Entropy of a lattice gas with plaquette interactions

Each site of the infinite square lattice is empty (0) or occupied (1). Every 2×2 block has Boltzmann weight 1 with no particle, one particle, just an adjacent pair or three particles; and is otherwise forbidden. Bound κ = lim Z^(1/N), where Z sums these weights on a rectangle of N sites with free boundaries. The entropy per site is ln κ.

Bounds are rounded outwards (lower ones down, upper ones up). Gaps and percentages come from the printed numbers.

Let λₙ and μₙ be the growth factors of Z per row on an open strip and on a cylinder, with rows of n sites. Building Z column by column instead uses a matrix S that is symmetric, because the weights are mirror symmetric. Rayleigh's principle for S, with half of a strip as trial vector, gives κ^(n−m) ≥ λₙ/λₘ for odd m < n, and tr Sⁿ gives κⁿ ≤ μₙ for even n (Calkin–Wilf).

Each growth factor is the top eigenvalue of a transfer matrix T. Rows equivalent under spatial symmetry form one class. Entry (i, j) sums the weights of all rows of class j that can follow one of class i. Rows that are forbidden, or that nothing can follow, are left out.

Strip of 1, on 0, 1: T = [1 1; 1 1], so λ₁ = 2.
Strip of 2, on 00, 01, 11: T = [1 2 1; 1 1 1; 1 2 0] has the characteristic factor x² − 3x − 1, so λ₂ = (3 + √13)/2 ≈ 3.3028. Closing it changes nothing, so μ₂ = λ₂.
Strip of 3, on 000, 001, 010, 011, 101, 111: T = [1 2 1 2 1 1; 1 2 0 1 1 1; 1 0 1 2 0 1; 1 1 1 1 0 0; 1 2 0 0 1 1; 1 2 1 0 1 0] maps (56, 45, 33, 29, 40, 39) to (316, 254, 186, 163, 225, 219), so 219/39 ≤ λ₃ ≤ 254/45. Numerically, λ₃ ≈ 5.6346.
Cylinder of 3, on 000, 001, 011, 111: T = [1 3 3 1; 1 1 2 1; 1 2 0 0; 1 3 0 0] has the characteristic factor x⁴ − 2x³ − 13x² − 7x + 1, so μ₃ ≈ 4.9219.
Strip of 4, on 0000, 0001, 0010, 0011, 0101, 0110, 0111, 1001, 1011, 1111: T = [1 2 2 2 2 1 2 1 2 1; 1 2 1 2 1 0 1 1 2 1; 1 1 1 1 1 1 2 0 1 1; 1 2 1 0 1 1 1 1 0 0; 1 1 1 1 1 0 1 0 1 1; 1 0 2 2 0 0 0 0 0 0; 1 1 2 1 1 0 0 0 1 0; 1 2 0 2 0 0 0 1 2 1; 1 2 1 0 1 0 1 1 0 0; 1 2 2 0 2 0 0 1 0 0] maps (45, 36, 28, 25, 24, 16, 22, 28, 23, 26) to (431, 341, 267, 235, 229, 151, 209, 267, 219, 249), so 235/25 ≤ λ₄ ≤ 431/45. Numerically, λ₄ ≈ 9.5126.
Cylinder of 4, on 0000, 0001, 0011, 0101, 0111, 1111: T = [1 4 4 2 4 1; 1 2 2 1 3 1; 1 2 2 0 0 0; 1 2 0 1 2 1; 1 3 0 1 1 0; 1 4 0 2 0 0] maps (28, 18, 10, 14, 13, 15) to (235, 152, 84, 119, 109, 128), so 109/13 ≤ μ₄ ≤ 128/15. Numerically, μ₄ ≈ 8.4296.
Cylinder of 6, on 000000, 000001, 000011, 000101, 000111, 001001, 001011, 001111, 010101, 010111, 011011, 011111, 111111: T = [1 6 6 6 6 3 12 6 2 6 3 6 1; 1 4 4 3 4 1 6 4 1 4 2 5 1; 1 4 3 2 2 2 4 2 0 0 0 0 0; 1 3 2 3 3 0 2 2 1 3 1 4 1; 1 4 2 3 2 1 2 0 1 2 1 1 0; 1 2 4 0 2 1 4 2 0 2 2 4 1; 1 3 2 1 1 1 3 2 0 0 0 0 0; 1 4 2 2 0 1 4 1 0 0 0 0 0; 1 3 0 3 3 0 0 0 1 3 0 3 1; 1 4 0 3 2 1 0 0 1 2 0 1 0; 1 4 0 2 2 2 0 0 0 0 0 0 0; 1 5 0 4 1 2 0 0 1 1 0 0 0; 1 6 0 6 0 3 0 0 2 0 0 0 0] maps (48, 31, 18, 21, 18, 19, 13, 14, 16, 15, 12, 16, 19) to (1146, 731, 422, 504, 426, 454, 302, 335, 386, 352, 288, 374, 449), so 302/13 ≤ μ₆ ≤ 386/16. Numerically, μ₆ ≈ 23.658.

Each eigenvalue lies between a Rayleigh quotient and the largest ratio (Tv)ᵢ/vᵢ of a positive vector (Collatz–Wielandt), and what follows uses those enclosures unrounded, or the exact values. The table skips some odd n, takes the best m, and gives the least gap so far in ln κ over the entropy, Δ ≈ 0.526 per site.
n | m | κ ≥ | κ ≤ | gap/Δ | time
2 | 1 | 1.6513 | 1.8174 | 18% | <0.01 s
3 | 1 | 1.6784 | – | 15% | <0.01 s
4 | 3 | 1.6882 | 1.7040 | 1.8% | <0.01 s
5 | 3 | 1.6914 | – | 1.4% | <0.01 s
6 | 5 | 1.6921 | 1.6944 | 0.26% | <0.01 s
8 | 7 | 1.69273 | 1.69311 | 0.043% | <0.01 s
10 | 9 | 1.692837 | 1.692905 | 0.0076% | <0.01 s
12 | 11 | 1.692853 | 1.692868 | 0.0017% | 0.03 s
14 | 13 | 1.6928565 | 1.6928594 | 0.00033% | 0.1 s
16 | 15 | 1.69285702 | 1.69285763 | 6.9×10⁻⁵% | 0.6 s

Parity matters here: λ₃/λ₂ = 1.706 exceeds κ. In ln κ, the row n = 4 lies 0.52% of Δ below the best lower bound and 1.2% above the best upper one, whereas the naive λ₄^(1/4) = 1.756 lies 7.0% above the upper.

Altogether 0.52641764 ≤ ln κ ≤ 0.52641801. Averaging each interaction independently, like Pauling, gives κ ≈ 2 × 13/16 = 1.6250, whose logarithm lies 7.8% of Δ below the lower bound.